A wire network of eight cells at flux 1/5 per square

· 1 2 3 4
5 1 1 3 ·
6 1 1 7 ·
8 · · · ·

Equal digits mark the unit squares of one cell, and thin wires follow the cells' outlines. With f = 1/5 flux quanta per square, bound the lowest eigenvalue λ of (−i d/ds − a)², where a is the vector potential along a wire and junctions are Kirchhoff. In a superconductor, λ sets the Little–Parks shift of Tc.

Bounds are rounded outwards (lower ones down, upper ones up). Percentages come from the printed bounds.

From the picture's lower left corner, the junctions are at A(2, 4), B(3, 4), C(4, 4), D(1, 3), E(3, 3), F(4, 3), G(0, 2), H(1, 2), I(3, 2), J(4, 2), K(0, 1), L(1, 1), M(3, 1). A ring of length P whose flux is δ from an integer costs at least (2πδ/P)². Share out each wire's kinetic energy among rings:

cells enclosed | wires | P | flux | level | share | share×level ≥
2 | AB AE BE | 4 | 1/5 | π²/100 | 1/3 | 0.0328
4 | CF CF′ | 4 | 1/5 | π²/100 | 1/3 | 0.0328
5 | DG DH GH | 4 | 1/5 | π²/100 | 1/6 | 0.0164
7 | IJ IM JM | 4 | 1/5 | π²/100 | 1/6 | 0.0164
8 | KL KL′ | 4 | 1/5 | π²/100 | 1/6 | 0.0164
3, 4 | BC BE CF′ EI FJ IJ | 8 | 3/5 | π²/100 | 1/6 | 0.0164
3, 7 | BC BE CF EI FJ IM JM | 8 | 3/5 | π²/100 | 1/6 | 0.0164
5, 6 | DG DH GK HL KL | 6 | 2/5 | 4π²/225 | 1/6 | 0.0292
6, 8 | GH GK HL KL′ | 6 | 2/5 | 4π²/225 | 1/6 | 0.0292
1, 2, 3 | AB AD BC CF DH FJ HL IJ IM LM | 12 | 8/5 | π²/225 | 1/3 | 0.0146
1, 2, 7 | AB AD BE DH EI HL IJ JM LM | 12 | 7/5 | π²/225 | 1/3 | 0.0146
1, 5, 6 | AD AE DG EI GK IM KL LM | 12 | 7/5 | π²/225 | 1/3 | 0.0146

No wire's shares may exceed 1 in all, and each wire collects share×level from every ring through it. The phase θ is for later.

wire | cells beside it | ℓ | θ = 2πf∫x dy | share used | cost per probability
AB | 2 | 1 | 0 | 1 | 0.0328 + 0.0146 + 0.0146 = 0.0620
AD | 1 | 2 | −2π/5 | 1 | 0.0146 + 0.0146 + 0.0146 = 0.0438
AE | 1, 2 | 2 | −4π/5 | 2/3 | 0.0328 + 0.0146 = 0.0474
BC | 3 | 1 | 0 | 2/3 | 0.0164 + 0.0164 + 0.0146 = 0.0474
BE | 2, 3 | 1 | −6π/5 | 1 | 0.0328 + 0.0164 + 0.0164 + 0.0146 = 0.0802
CF | 3, 4 | 1 | −8π/5 | 5/6 | 0.0328 + 0.0164 + 0.0146 = 0.0638
CF′ | 4 | 3 | −2π | 1/2 | 0.0328 + 0.0164 = 0.0492
DG | 5 | 2 | 0 | 2/3 | 0.0164 + 0.0292 + 0.0146 = 0.0602
DH | 1, 5 | 1 | −2π/5 | 1 | 0.0164 + 0.0292 + 0.0146 + 0.0146 = 0.0748
EI | 1, 3 | 1 | −6π/5 | 1 | 0.0164 + 0.0164 + 0.0146 + 0.0146 = 0.0620
FJ | 3 | 1 | −8π/5 | 2/3 | 0.0164 + 0.0164 + 0.0146 = 0.0474
GH | 5, 6 | 1 | 0 | 1/3 | 0.0164 + 0.0292 = 0.0456
GK | 6 | 1 | 0 | 2/3 | 0.0292 + 0.0292 + 0.0146 = 0.0730
HL | 1, 6 | 1 | −2π/5 | 1 | 0.0292 + 0.0292 + 0.0146 + 0.0146 = 0.0876
IJ | 3, 7 | 1 | 0 | 1 | 0.0164 + 0.0164 + 0.0146 + 0.0146 = 0.0620
IM | 1, 7 | 1 | −6π/5 | 1 | 0.0164 + 0.0164 + 0.0146 + 0.0146 = 0.0620
JM | 7 | 2 | −8π/5 | 2/3 | 0.0164 + 0.0164 + 0.0146 = 0.0474
KL | 6, 8 | 1 | 0 | 2/3 | 0.0164 + 0.0292 + 0.0146 = 0.0602
KL′ | 8 | 3 | 2π/5 | 1/3 | 0.0164 + 0.0292 = 0.0456
LM | 1 | 2 | 0 | 1 | 0.0146 + 0.0146 + 0.0146 = 0.0438

The cheapest wire bounds the whole, so λ ≥ 0.0438, set by AD and LM. From above, London's trial state has constant modulus. If its phase winds (1, 0, 1, 0, 0, 0, 0, 0) times around the cells, its loop currents 2πj obey Kirchhoff's equations, with lengths as resistances and winding − flux as the source:

10j₁ − 2j₂ − j₃ − j₅ − j₆ − j₇ = 1 − 1
−2j₁ + 4j₂ − j₃ = −1/5
−j₁ − j₂ + 6j₃ − j₄ − j₇ = 1 − 2/5
−j₃ + 4j₄ = −1/5
−j₁ + 4j₅ − j₆ = −1/5
−j₁ − j₅ + 4j₆ − j₈ = −1/5
−j₁ − j₃ + 4j₇ = −1/5
−j₆ + 4j₈ = −1/5

Thus j ≈ (−0.0210, −0.0408, 0.0787, −0.0303, −0.0786, −0.0932, −0.0356, −0.0733), and Σj×(right side) ≈ 0.1176. Times 4π², over the total length 29, this gives λ ≤ 0.1601. The windings (1, 0, 0, 0, 0, 0, 0, 0) give the next-lowest value, 0.2254.

Solving on each wire gives an exact count. The levels below k² number Σ⌊kℓ/π⌋ plus the negative pivots of the Hermitian matrix with diagonal Σ cot kℓ and off-diagonals −Σexp(iθ)/sin kℓ.

Here every kℓ is below π, so only the pivots count.

k | pivots, A to M | count
0.3846 | 4.54, 5.85, 4.17, 3.92, 3.28, 2.56, 5.40, 3.57, 4.73, 2.58, 3.32, 1.68, 0.0038 | 0
0.3847 | 4.53, 5.84, 4.17, 3.92, 3.28, 2.56, 5.39, 3.57, 4.73, 2.58, 3.32, 1.67, −0.0011 | 1

The count gives 0.147917 ≤ λ ≤ 0.147995. The rings reach 30% of that upper bound, and London's exceeds it by 8.2%.

The three methods at this and other fields:

flux f | rings' bound, best shares | λ | London's bound | windings
1/12 | 0.0260 | 0.0544 to 0.0545 | 0.0577 | (1, 0, 0, 0, 0, 0, 0, 0)
1/6 | 0.0532 | 0.117 to 0.118 | 0.137 | (1, 0, 0, 0, 0, 0, 0, 0)
1/5 | 0.0438 | 0.147917 to 0.147995 | 0.161 | (1, 0, 1, 0, 0, 0, 0, 0)
1/4 | 0.0759 | 0.183 to 0.184 | 0.227 | (2, 0, 1, 0, 0, 0, 0, 0)
1/3 | 0.0392 | 0.219 to 0.220 | 0.293 | (2, 0, 1, 0, 0, 0, 0, 0)
5/12 | 0.0411 | 0.325 to 0.326 | 0.387 | (2, 0, 1, 0, 0, 1, 0, 0)
1/2 | 0.0846 | 0.367 to 0.368 | 0.455 | (2, 1, 1, 0, 1, 0, 1, 1)